Spin-polarized electrons in a Landau level at ν = 2/7 with V₁, V₃, V₅ and V₇ repulsion: bounds in the thermodynamic limit

Spin-polarized electrons are restricted to a Landau level of the infinite plane, at filling ν = 2/7. Pairs of relative angular momentum m have the energies V₁ = 1, V₃ = 1, V₅ = 1 and V₇ = 1, and the others none. The magnetic length is 1. Bound e, the least energy per particle of a translation-invariant state.

Bounds are rounded outwards (lower ones down, upper ones up). Gaps come from the printed numbers.

Uniform Hartree–Fock has e₀ = 2ν Σ V_m = 16/7. Fourier components b_G of the local filling add Σ b_G² U(G)/(2ν), where U = 4 Σ V_m L_m(G²) exp(−G²/2) = (16 − 64 G² + 68 G⁴ − (92/3) G⁶ + (20/3) G⁸ − (11/15) G¹⁰ + (7/180) G¹² − (1/1260) G¹⁴) exp(−G²/2). These periodic states (the crystals are triangular), averaged over translations, bound e from above. Each shows its first shells with |b_G| > 0.002, with U at the unrounded G, and r collects the other shells and the rounding.
Stripes of wave number 0.95, G ≈ 0.95, 1.90, 2.85: e₀ + (7/4)·[2·0.249²·(−3.128) + 2·0.155²·(−1.520) + 2·0.046²·(−0.752) + r] ≤ 1.450, with r ≈ −0.014.
Electron crystal, G ≈ 1.44, 2.49, 2.88: e₀ + (7/4)·[6·0.170²·0.125 + 6·0.060²·(−0.606) + 6·0.036²·(−0.820) + r] ≤ 2.289, with r ≈ −0.0006.
Two-electron bubbles, G ≈ 1.02, 1.76, 2.04: e₀ + (7/4)·[6·0.163²·(−2.719) + 6·0.029²·(−0.957) + 6·0.004²·(−1.726) + r] ≤ 1.460, with r ≈ −0.0335.
Three-electron bubbles, G ≈ 0.83, 1.44, 1.66: e₀ + (7/4)·[6·0.162²·(−3.160) + 6·0.024²·0.125 + 6·0.009²·(−0.451) + r] ≤ 1.331, with r ≈ −0.0485.

The pair projector on m has the Fourier transform 4π L_m(q²) exp(−q²/2), with Laguerre's L_m. A positive-definite interaction costs at least its Hartree energy less its self-energy, which for that projector is ν − (−1)^m per particle. Pairs with even m don't occur, so their energies can be changed freely, and the others can be lowered. So use any pair energies w_m with w_m ≤ V_m for odd m and P(x) = Σ w_m L_m(x) ≥ 0 for x = q² ≥ 0. Then e ≥ −(5/7) Σ_even w_m + (9/7) Σ_odd w_m.
With w₀, …, w₆ = 1.627, 1, 0.769, 0.516, 0.36, 0.191, 0.096, Σ w_m L_m(x) = 4.559 − 7.057 x + 7.827 x²/2! − 5.786 x³/3! + 2.755 x⁴/4! − 0.767 x⁵/5! + 0.096 x⁶/6!. An exact root count shows P ≥ 0, with local minima of 0.00084 at q ≈ 1.34, 0.0017 at q ≈ 2.58 and 0.71 at q ≈ 3.93. So e ≥ (−5/7)·2.852 + (9/7)·1.707 ≥ 0.157.
With w₀, …, w₈ = 1.658, 1, 0.869, 0.699, 0.589, 0.431, 0.308, 0.167, 0.082, Σ w_m L_m(x) = 5.803 − 13.019 x + 21.233 x²/2! − 23.962 x³/3! + 18.949 x⁴/4! − 10.378 x⁵/5! + 3.773 x⁶/6! − 0.823 x⁷/7! + 0.082 x⁸/8!. An exact root count shows P ≥ 0, with local minima of 0.00028 at q ≈ 1.12, 0.0028 at q ≈ 2.30, 0.032 at q ≈ 3.41 and 16 at q ≈ 4.67. So e ≥ (−5/7)·3.506 + (9/7)·2.297 ≥ 0.449.

The table gives the best such bound, with w_m to six places, as more m are used, so its rows are separate certificates that can beat the more coarsely rounded working above. It also describes the dual optimum (uncertified): the rings where P = 0, which carry all its structure factor, and its pairs per particle in each channel, which would be 4/7 without correlations.
m ≤ | e ≥ | gap | first rings, q | pairs, m = 1, 3, … | time
0 | 0.000 | 139% | – | – | 5 ms
2 | 0.000 | 139% | – | – | 60 ms
4 | 0.000 | 139% | – | – | 60 ms
6 | 0.160 | 123% | 1.33, 2.58, 3.94 | 0.16, 0, 0 | 0.3 s
8 | 0.451 | 92% | 1.12, 2.30, 3.41 | 0.45, 0, 0, 0 | 0.3 s
12 | 0.456 | 92% | 1.11, 2.29, 3.40 | 0.46, 0, 0, 0 | 0.4 s
20 | 0.475 | 90% | 1.10, 2.27, 3.34 | 0.48, 0, 0, 0 | 0.5 s
32 | 0.486 | 88% | 1.09, 2.26, 3.28 | 0.49, 0, 0, 0 | 0.9 s
So 0.486 ≤ e ≤ 1.331, with the lower bound from the row m ≤ 32, whose own certificate isn't printed. Gaps are shares of e₀ − 1.331 ≈ 0.955, and include the trial state's error.

Other fillings, with m ≤ 20:
ν | e ≥ | e ≤ | best state tried
1/6 | 0.000 | 0.521 | two-electron bubbles
1/4 | 0.284 | 1.039 | two-electron bubbles
1/3 | 0.799 | 1.751 | three-electron bubbles
2/5 | 1.341 | 2.403 | stripes of wave number 0.9
1/2 | 2.254 | 3.317 | stripes of wave number 0.9